Rydberg blockade on a truncated tetrahedron with capped hexagons, at detuning Δ = 4

Among 16 atoms, the blockaded pairs are the path 1–2–…–16, 1–3, 1–5, 1–6, 1–13, 2–10, 2–12, 2–13, 3–5, 3–10, 4–8, 4–9, 4–10, 5–7, 5–8, 6–13, 6–14, 7–14, 7–15, 8–15, 9–11, 9–15, 10–12, 11–15, 11–16, 12–16, 13–16, 14–16. No such pair may be doubly excited. In units of half the Rabi frequency, H = −Σ σˣᵢ − Δk on the allowed configurations, where k counts excited atoms and Δ = 4. Bound the lowest energy E₀.

Bounds, including those on Hψ/ψ, ⟨k⟩ and the cliques' levels, are rounded outwards (lower ones down, upper ones up) unless marked ≈. Widths come from the printed bounds.

Keeping the blockade only inside the cliques {1,2,13}, {3,4,10}, {5}, {6,7,14}, {8,9,15}, {11,12,16} enlarges the space, which can only lower the energy. Each clique is then a superatom whose drive grows as √size, with lowest level −(4 + √(16 + 4×3))/2 > −4.646 and −(4 + √(16 + 4×1))/2 > −4.237, so E₀ ≥ −5×4.646 − 4.237 = −27.467.

Off-diagonal elements are ≤ 0, so E₀ ≥ min Hψ/ψ for any ψ > 0 (Barta). The N(k) configurations with k excitations leave at most F(k) atoms free to be excited. Take ψ = 1.2ᵏ. Then Hψ/ψ (last column) is lowest for an excited set that leaves the most free:
k | N | such a set | its free atoms | F | −k/1.2 − 4k − 1.2F ≥
0 | 1 | {} | {1…16} | 16 | −19.2
1 | 16 | {1} | {4,7…12,14,15,16} | 10 | −16.84
2 | 78 | {1,4} | {7,11,12,14,15,16} | 6 | −16.87
3 | 124 | {1,4,7} | {11,12,16} | 3 | −18.1
4 | 47 | {1,4,7,11} | {} | 0 | −19.34
So this ψ gives E₀ ≥ −19.34. From above, ψ = 2.3ᵏ weights the rows by N×5.29ᵏ ≈ 1, 84.6, 2183, 18,356, 36,806. The unrounded weights give ⟨k⟩ ≥ 3.599, so E₀ ≤ −(4 + 2/2.3)⟨k⟩ ≤ −17.52.

Now let ψ be any function of k. Barta gives E₀ ≥ −18.6 if every ratio r(k) = ψ(k+1)/ψ(k) has F(k)r(k) ≤ 18.6 − 4k − k/r(k−1). Rounding each down:
  r(0) = 18.6/16 → 1.162
  r(1) = (18.6 − 4 − 1/1.162)/10 → 1.373
  r(2) = (18.6 − 8 − 2/1.373)/6 → 1.523
  r(3) = (18.6 − 12 − 3/1.523)/3 → 1.543
and finally 18.6 − 16 − 4/1.543 ≈ 0.0076 ≥ 0. This is a tridiagonal eigenproblem with squared off-diagonals (k+1)F(k) = 16, 20, 18, 12. Rayleigh's upper bound replaces F(k) by its mean (k+1)N(k+1)/N(k), giving 16, 2²×78/16 ≈ 19.5, 3²×124/78 ≈ 14.3, 4²×47/124 ≈ 6.06.

Barta's and Rayleigh's bounds, each optimized separately, with parameters counted after symmetry and widths relative to the 1.9476 that driving provably gains below −16:
  ψ(k), from the two tridiagonal eigenvalues (4 parameters): [−18.5947, −17.5902], 52%
  a factor per excited atom (2 parameters): [−19.3138, −17.7344], 81%
  × a function of k (5 parameters): [−18.5947, −17.7671], 42%
  × a factor per free atom (7 parameters): [−18.0727, −17.9394], 6.8%
  × second-neighbour pair factors (10 parameters): [−18.0564, −17.9415], 5.9%
  eigenvector (all 266 configurations): [−17.9477, −17.9476]

With 10 parameters, the ψ found by minimizing ⟨H⟩ has min Hψ/ψ ≈ −34.51, while Barta's best ψ has ⟨H⟩ ≈ −17.92.

Eigenvectors also give E₀ ≥ −17.0595 at Δ = 3.75 and −18.847 at 4.25. By concavity in Δ, the ground state's ⟨k⟩ lies between 4(17.9476 − 17.0595) = 3.5524 and 4(18.847 − 17.9476) = 3.5976. So a measurement finds one of the 47 maximum independent sets with probability ≥ ⟨k⟩ − 3 ≥ 0.5524 (numerically 0.64).